IMS localization for one electron and a row of nuclei

(a) One electron has H = −∇² − Σ2Zᵢ/rᵢ in Rydberg units, with fixed charges Z = (3, 1, 1) on a line at x = (0, 6, 14). Enclose its lowest energy E₀, without the nuclei's repulsion.
(b) As in (a), with x = (0, 15, 35).
(c) As in (a), with x = (0, 24, 56).

Bounds are rounded outwards (lower ones down, upper ones up), and each ramp's cost is rounded up. Percentage gaps come from the rounded numbers as printed.

(a) Sharing the kinetic energy in proportion to the charges gives the united atom's energy. The united atom gives E₀ ≥ −(3 + 1 + 1)² = −25. To use the distances, write H = ΣJHJ − Σ|∇J|² for cut-offs J on overlapping slabs, with ΣJ² = 1. A cosine ramp of width w costs π²/(4w²) < 5/(2w²), and a slab pays for its narrower ramp. With the kinetic energy a slab's own nucleus gives at least −Z², and each other one at least −2Z over its distance from the slab.

With the ramps on [1, 3] and [7, 9], the slabs give
  around x = 0: −9 − 2/3 − 2/11 − 5/8 = −2765/264 > −10.48
  around x = 6: −1 − 6 − 2/5 − 5/8 = −321/40 > −8.03
  around x = 14: −1 − 6/7 − 2 − 5/8 = −251/56 > −4.49
and E₀ is at least the least of these.

The 1s state of charge Z has ⟨1/r⟩ = 1/R − (1/R + Z)e^(−2ZR) about a point at distance R. The 1s state at x = 0 gives E₀ ≤ −9 − 1/3 + 19e^(−36)/3 − 1/7 + 43e^(−84)/7 < −9.47.

So −10.48 ≤ E₀ ≤ −9.47, a gap of 11% of the upper bound's size.

(b) The united atom gives E₀ ≥ −(3 + 1 + 1)² = −25.

With the ramps on [1, 7] and [23, 30], the slabs give
  around x = 0: −9 − 1/4 − 1/14 − 5/72 = −4733/504 > −9.391
  around x = 15: −1 − 6 − 2/5 − 5/72 = −2689/360 > −7.470
  around x = 35: −1 − 6/23 − 1/4 − 5/98 = −7041/4508 > −1.562
and E₀ is at least the least of these.

The 1s state at x = 0 gives E₀ ≤ −9 − 2/15 + 92e^(−90)/15 − 2/35 + 212e^(−210)/35 < −9.190.

So −9.391 ≤ E₀ ≤ −9.190, a gap of 2.2% of the upper bound's size.

(c) The united atom gives E₀ ≥ −(3 + 1 + 1)² = −25.

With the ramps on [1, 9] and [26, 45], the slabs give
  around x = 0: −9 − 2/15 − 2/47 − 5/128 > −9.215
  around x = 24: −1 − 6 − 2/11 − 5/128 = −10167/1408 > −7.221
  around x = 56: −1 − 3/13 − 1 − 5/722 = −21003/9386 > −2.238
and E₀ is at least the least of these.

The 1s state at x = 0 gives E₀ ≤ −9 − 1/12 + 73e^(−144)/12 − 1/28 + 169e^(−336)/28 < −9.119.

So −9.215 ≤ E₀ ≤ −9.119, a gap of 1.1% of the upper bound's size.